An interlayer exciton above a metal gate in a magnetic field

The carriers' planes are d = 0.5 apart, and the nearer is 1 from the gate, so v = 1/√(r² + 0.25) − 1/√(r² + 6.25). In excitonic units the relative motion in the continuum plane has H = −½∇² + V, with V = −v + 0.005r² for equal masses and zero pseudomomentum in a field B = 0.2. Enclose E, the lowest level with angular momentum m = 0.

Bounds are rounded outwards (lower ones down, upper ones up), and coefficients so as to raise the parabola. Gaps and percentages come from the printed numbers.

Near 0, v ≈ 1.6, and far out v ≈ 3/r³. Since V ≥ −1/r, the Coulomb level with no nodes, n = 1/2, gives E ≥ −1²/(2·0.5²) = −2. V is concave in r², so it lies below the parabola −0.638 + 0.1677r² that touches at r = 1.3. Its frequency is ω = √0.3354, so E ≤ −0.638 + ω ≤ −0.0588.

The positive function ψ = (r + 0.47)^(0.517) exp(−1.104r) has
  Hψ/ψ = V − 0.609408 + 0.002/r + 1.120768/(r + 0.47) + 0.1248555/(r + 0.47)².
Interval arithmetic shows that this exceeds −0.342 everywhere, so by Barta's theorem E does too.
Some values, each from the unrounded v:
r | r·v | V | parabola | Hψ/ψ
0.04 | 0.0637 | −1.59 | −0.638 | 0.525
0.1 | 0.156 | −1.56 | −0.636 | 0.200
0.3 | 0.395 | −1.32 | −0.623 | −0.254
0.6 | 0.535 | −0.890 | −0.578 | −0.339
0.9 | 0.535 | −0.591 | −0.502 | −0.313
1 | 0.523 | −0.518 | −0.470 | −0.305
2 | 0.345 | −0.153 | 0.0328 | −0.287
3 | 0.218 | −0.0277 | 0.871 | −0.303
6 | 0.0735 | 0.168 | 5.40 | −0.265

Temple's E ≥ ⟨H⟩ − variance/(ρ − ⟨H⟩) needs a floor ρ under all but one level of m = 0. Counting nodes in a staircase below V gives ρ = 0.176. The trial φ = (1 + 1.3r)exp(−1.3r) has Hφ = (1.69 − 1.0985r)exp(−1.3r) + Vφ, so ⟨H⟩ ≈ 0.28167 − 0.57959 + 0.00986 = −0.28806, the first term being kinetic, with variance 0.00139. Subtracting 0.00139/0.464 gives E ≥ −0.2911.

Lehmann's and Ritz's bounds from (1 + αr)exp(−αr), with a geometric sequence of α chosen afresh in each row. The moments (uncertified) are Ritz's, and the variance is that of the mixture with the highest Temple bound. Gaps are relative to the last ⟨v⟩.
functions | first α | ratio | ⟨r⟩ | ⟨v⟩ | variance | lower | upper | gap/⟨v⟩ | seconds, given the α
1 | 1.3 | – | 1.20 | 0.580 | 0.0014 | −0.2911 | −0.2880 | 0.0054 | 0.02
2 | 0.88 | 1.5 | 1.23 | 0.569 | 0.0013 | −0.2910 | −0.2884 | 0.0045 | 0.2
3 | 1.2 | 2 | 1.23 | 0.572 | 4.3e-5 | −0.288765 | −0.288675 | 1.6e-4 | 0.04
5 | 0.6 | 2 | 1.23 | 0.572 | 6.4e-5 | −0.288706 | −0.288684 | 3.8e-5 | 0.06
8 | 1 | 1.3 | 1.23 | 0.572 | 2.7e-6 | −0.28868970 | −0.28868904 | 1.2e-6 | 0.07
12 | 0.9 | 1.2 | 1.23 | 0.572 | 3.4e-9 | −0.2886893082 | −0.2886893018 | 1.1e-8 | 0.09

So −0.2886893082 ≤ E ≤ −0.2886893018. Half of the variance comes from r < 0.50 with one function, and from r < 0.50 with 12. Relative to ⟨v⟩, the earlier lower bounds fall short of the best upper one by 299% (Coulomb) and 9.3% (Barta).

Varying B:
B | parabola | lower | upper
0.07 | −0.0672 | −0.29837 | −0.29836
0.14 | −0.0631 | −0.29422 | −0.29421
0.2 | −0.0588 | −0.28869 | −0.28868
0.28 | −0.0506 | −0.27883 | −0.27882
0.56 | −0.004 | −0.22706 | −0.22704